Borromean windows of AABC and its parts, in exponential wells

Particles move in the three-dimensional continuum at zero total momentum, with H = Σkᵢpᵢ² + gΣxᵢⱼ v(rᵢⱼ), p = −i∇ and v(r) = −exp(−r). Here k = ħ²/2m is 1/10 for A, 1 for B and 1/5 for C, and x is 0.091 for AA, 1 for AB, 0.23 for AC and 0.55 for BC. Like particles are bosons. For AAB, AAC, ABC and AABC, numbered as written, bound the critical g above which H has negative spectrum. Which can be bound while none of their parts is?

Bounds are rounded outwards (lower ones down, upper ones up), which can only narrow a proved window. The table's ratios come from the printed bounds, and are also rounded outwards.

Counting nodes at zero energy shows that p² + gv first binds at g₀ ∈ [1.4457, 1.4458]. So a pair binds at g₀(kᵢ + kⱼ)/x, which is in [3.177, 3.178] for AA, [1.590, 1.591] for AB, [1.885, 1.886] for AC and [3.154, 3.155] for BC.
If the kinetic energy T is at least Σaᵢⱼpᵢⱼ², with each pᵢⱼ conjugate to rᵢⱼ, then H ≥ 0 for g ≤ g₀ min(a/x). The naive shares (kᵢ + kⱼ)/(number of bodies − 1) drop each pair's overall motion, and Hall and Post's (kᵢ + kⱼ)(mᵢ + mⱼ)/Σm do not. Better still, take a simplex with squared edges Dᵢⱼ, put (Dⱼₗ − Dᵢₗ)/2Dᵢⱼ of each spectator's pₗ into pᵢⱼ, match T whenever pᵢ = −pⱼ and the rest vanish, and tune D until a is nearly proportional to x. Shares and their equations are exact rationals, used unrounded, and decimals of a/x are rounded down. In the other direction, a trial state has negative energy above g = ⟨T⟩/⟨−Σxv⟩.

AAB. For AA and AB, the naive a/x = (1.098, 11/20) gives 0.795, and Hall and Post's (2.093, 0.5761) gives 0.832. Edges D₁₂ = 23 and D₁₃ = 38 give p₁₂ = (p₁ − p₂)/2 and p₁₃ = (p₁ − p₃)/2 + (15/76)p₂. Matching needs
a₁₂ + 0.1832 a₁₃ ≈ 0.2
(1/4) a₁₂ + 1.4863 a₁₃ ≈ 1.1
so T ≈ 0.06649 p₁₂² + 0.7289 (p₁₃² + p₂₃²). Now a/x ≥ (0.7306, 0.7288), and nothing binds up to 1.053. A Gaussian with ⟨r²⟩ ≈ (9.68, 15.6) has ⟨T⟩ ≤ 0.2263 and ⟨Σxv⟩ ≤ −0.1417, so its energy is negative from g = 1.598.

AAC. For AA and AC, the naive a/x = (1.098, 15/23) gives 0.942, and Hall and Post's (1.758, 18/23) gives 1.131. Edges D₁₂ = 13 and D₁₃ = 13 give p₁₂ = (p₁ − p₂)/2 and p₁₃ = (p₁ − p₃)/2. Matching needs
a₁₂ + (1/2) a₁₃ = 1/5
(1/4) a₁₂ + (5/4) a₁₃ = 3/10
so T = (4/45) p₁₂² + (2/9) (p₁₃² + p₂₃²). Now a/x ≥ (0.9768, 0.9661), and nothing binds up to 1.396. A Gaussian with ⟨r²⟩ ≈ (15.1, 15.1) has ⟨T⟩ ≤ 0.07965 and ⟨Σxv⟩ ≤ −0.03765, so its energy is negative from g = 2.116.

ABC. For AB, AC and BC, the naive a/x = (11/20, 15/23, 12/11) gives 0.795, and Hall and Post's (0.7562, 1.222, 9/11) gives 1.093. Edges D₁₂ = 53, D₁₃ = 35 and D₂₃ = 69 give p₁₂ = (p₁ − p₂)/2 + (17/53)p₃, p₁₃ = (p₁ − p₃)/2 + (8/35)p₂ and p₂₃ = (p₂ − p₃)/2 − (3/23)p₁. Matching needs
a₁₂ + 0.0737 a₁₃ + 0.3974 a₂₃ ≈ 1.1
0.0321 a₁₂ + a₁₃ + 0.1366 a₂₃ ≈ 0.3
0.6736 a₁₂ + 0.5308 a₁₃ + a₂₃ ≈ 1.2
so T ≈ 0.8891 p₁₂² + 0.2041 p₁₃² + 0.4927 p₂₃². Now a/x ≥ (0.8891, 0.8875, 0.8957), and nothing binds up to 1.283. A Gaussian with ⟨r²⟩ ≈ (15.0, 10.7, 19.9) has ⟨T⟩ ≤ 0.2318 and ⟨Σxv⟩ ≤ −0.1184, so its energy is negative from g = 1.958.

AABC. For AA, AB, AC and BC, the naive a/x = (0.7326, 11/30, 10/23, 8/11) gives 0.530, and Hall and Post's (1.690, 0.4653, 0.7525, 0.5034) gives 0.672. Edges D₁₂ = 31, D₁₃ = 55, D₁₄ = 40 and D₃₄ = 69 give p₁₂ = (p₁ − p₂)/2, p₁₃ = (p₁ − p₃)/2 + (12/55)p₂ + (29/110)p₄, p₁₄ = (p₁ − p₄)/2 + (9/80)p₂ + (7/40)p₃ and p₃₄ = (p₃ − p₄)/2 − (5/46)(p₁ + p₂). Matching needs
a₁₂ + 0.1588 a₁₃ + 0.3003 a₁₄ ≈ 0.2
(1/4) a₁₂ + 1.5158 a₁₃ + 0.1095 a₁₄ + 0.3705 a₃₄ ≈ 1.1
(1/4) a₁₂ + 0.0579 a₁₃ + 1.3752 a₁₄ + 0.1531 a₃₄ ≈ 0.3
1.1663 a₁₃ + 0.9113 a₁₄ + a₃₄ ≈ 1.2
so T ≈ 0.05836 p₁₂² + 0.6214 (p₁₃² + p₂₃²) + 0.1430 (p₁₄² + p₂₄²) + 0.3450 p₃₄². Now a/x ≥ (0.6413, 0.6214, 0.6215, 0.6272), and nothing binds up to 0.898. A Gaussian with ⟨r²⟩ ≈ (9.33, 15.7, 12.1, 20.0) has ⟨T⟩ ≤ 0.2840 and ⟨Σxv⟩ ≤ −0.2075, so its energy is negative from g = 1.369.

Sums of correlated Gaussians (their number and time in brackets) give upper bounds. The last column is the critical g relative to the g at which one of the cluster's pairs first binds, so it is at most 1.
cluster | critical g ≥ | ≤, small basis | ≤, large basis | ratio
AAB | 1.053 | 1.270 (8, 0.2 s) | 1.265 (32, 1.4 s) | [0.661, 0.796]
AAC | 1.396 | 1.675 (8, 0.1 s) | 1.663 (32, 1.3 s) | [0.740, 0.883]
ABC | 1.283 | 1.542 (8, 0.1 s) | 1.516 (32, 0.7 s) | [0.806, 0.954]
AABC | 0.898 | 1.150 (10, 0.4 s) | 1.141 (48, 5.6 s) | [0.564, 0.718]
AAB is bound with no bound part for 1.265 < g ≤ 1.590. AAC is bound with no bound part for 1.663 < g ≤ 1.885. ABC is bound with no bound part for 1.516 < g ≤ 1.590. AABC has negative spectrum before any pair does, but AAB is only excluded up to 1.053, so which of them binds first is undecided.